Temple and Schur bounds for Fe₄ as a sulfide-bridged chain

Sites 1, 4 are Fe³⁺ (s = 5/2); sites 2, 3 are Fe²⁺ (s = 2). H = Σ J Sᵢ·Sⱼ over 3 bonds (model values, cm⁻¹):
J = 150 on 2–3, 3–4
J = 100 on 1–2
Bound E(S), the lowest energy of total spin S, and find the ground state's spin.

Bounds are rounded outwards (lower ones down, upper ones up), and the squared elements w and the terms of Schur's sum are rounded up. Errors and differences come from the printed numbers.

With S(…) summing spins, H is H₀ = 150 S(2,4)·S₃ plus V = 100 S₁·S₂. If S(2,4) and S(2,3,4) have spins a and b, H₀ has Kambe's levels ε = −75 a(a+1) + 75 b(b+1) − 450. Also 100 S₁·S₂ ≥ −100×2×(5/2 + 1) = −700.

By Weyl, a sector's nth level is at least its nth ε − 700; ρ is this bound for n = 2. Its first Kambe state has ⟨H⟩ = η ≥ E, where each bond of V adds J × projection factors × the dot product of the groups it joins. V's squared elements w to other states follow from 6j symbols, and only nonzero ones are listed. Temple gives E ≥ η − Σw/(ρ − η) if η < ρ. The Schur complement gives E ≥ L if L < ρ and Σ w/(ε − 700 − L) ≤ η − L.

S = 0, 5 multiplets: (a, b) = (9/2, 5/2) at ε = −1650, (7/2, 5/2) at −975, (5/2, 5/2) at −450, (3/2, 5/2) at −75, …
  η = −1650 + 100×(44/63)×(−35/4) = −20350/9, between −2261.12 and −2261.11, and ρ = −1675.
  To (7/2, 5/2) at −975: w = 100²×125/81 < 15433
  Temple: E ≥ −2261.12 − 15433/586.11 ≥ −2287.5.
  Schur: L = −2286.4 works, as 15433/611.4 ≤ 25.25 ≤ 25.28.

S = 1, 13 multiplets: (a, b) = (9/2, 5/2) at ε = −1650, (7/2, 3/2) at −1350, (9/2, 7/2) at −1125, (7/2, 5/2) at −975, …
  η = −1650 + 100×(44/63)×(−31/4), between −2191.27 and −2191.26, and ρ = −2050.
  To (7/2, 3/2) at −1350: w = 100²×35/27 < 12963
  To (9/2, 7/2) at −1125: w = 100²×1760/3969 < 4435
  To (7/2, 5/2) at −975: w = 100²×4805/3969 < 12107
  To (7/2, 7/2) at −450: w = 100²×25/3969 < 62.99
  Temple: E ≥ −2191.27 − 29567.99/141.26 ≥ −2400.6, worse than Weyl's −2350.
  Schur: L = −2278.1 works, as 12963/228.1 + 4435/453.1 + 12107/603.1 + 62.99/1128.1 ≤ 56.84 + 9.79 + 20.08 + 0.06 = 86.77 ≤ 86.83.

S = 2, 18 multiplets: (a, b) = (9/2, 5/2) at ε = −1650, (7/2, 3/2) at −1350, (9/2, 7/2) at −1125, (5/2, 1/2) at −1050, …
  η = −1650 + 100×(44/63)×(−23/4), between −2051.588 and −2051.587, and ρ = −2050.
  To (7/2, 3/2) at −1350: w = 100²×10/3 < 33334
  To (9/2, 7/2) at −1125: w = 100²×176/147 < 11973
  To (7/2, 5/2) at −975: w = 100²×2645/3969 < 6664.2
  To (7/2, 7/2) at −450: w = 100²×5/294 < 170.07
  Temple: E ≥ −2051.588 − 52141.27/1.587 ≥ −34906.9, worse than Weyl's −2350.
  Schur: L = −2254.3 works, as 33334/204.3 + 11973/429.3 + 6664.2/579.3 + 170.07/1104.3 ≤ 163.163 + 27.89 + 11.504 + 0.155 = 202.712 ≤ 202.712.

S = 3, 20 multiplets: (a, b) = (9/2, 5/2) at ε = −1650, (7/2, 3/2) at −1350, (9/2, 7/2) at −1125, (5/2, 1/2) at −1050, …
  η = −1650 + 100×(44/63)×(−11/4), between −1842.07 and −1842.06, and ρ = −2050.
  To (7/2, 3/2) at −1350: w = 100²×5 = 50000
  To (9/2, 7/2) at −1125: w = 100²×880/441 < 19955
  To (7/2, 5/2) at −975: w = 100²×605/3969 < 1525
  To (7/2, 7/2) at −450: w = 100²×25/882 < 283.5
  Temple fails, as η ≥ ρ.
  Schur: L = −2209.9 works, as 50000/159.9 + 19955/384.9 + 1525/534.9 + 283.5/1059.9 ≤ 312.7 + 51.85 + 2.86 + 0.27 = 367.68 ≤ 367.83.

Diagonalization certifies −2278.4406 ≤ E(0) ≤ −2278.4405. Errors from that upper end, relative to η − E ≈ −2261.11 + 2278.4405 = 17.3305, with Schur and Ritz keeping the lowest Kambe states exactly:
  Weyl: ≥ −2350 (413%)
  Temple: ≥ −2287.5 (52%)
  1 state: ≥ −2286.4 (46%), ≤ −2261.11 (100%)
  2 states: ≥ −2278.69 (1.4%), ≤ −2277.86 (3.3%)
  3 states: ≥ −2278.4469 (0.037%), ≤ −2278.425 (0.089%)
Second-order perturbation theory, −2261.11 − 15433/675 ≈ −2284.0, is too low by 32% of η − E.

For other spins Weyl gives E(4) ≥ −2350 from (9/2, 5/2), E(5) ≥ −2350 from (9/2, 5/2), E(6) ≥ −1825 from (9/2, 7/2), and no less for the rest. Schur improves that to E(4) ≥ −2142.3 and E(5) ≥ −1858.2. So S = 0 is lowest, by between −2278.1 + 2278.4405 = 0.3405 and −2191.26 + 2278.4406 = 87.1806 cm⁻¹.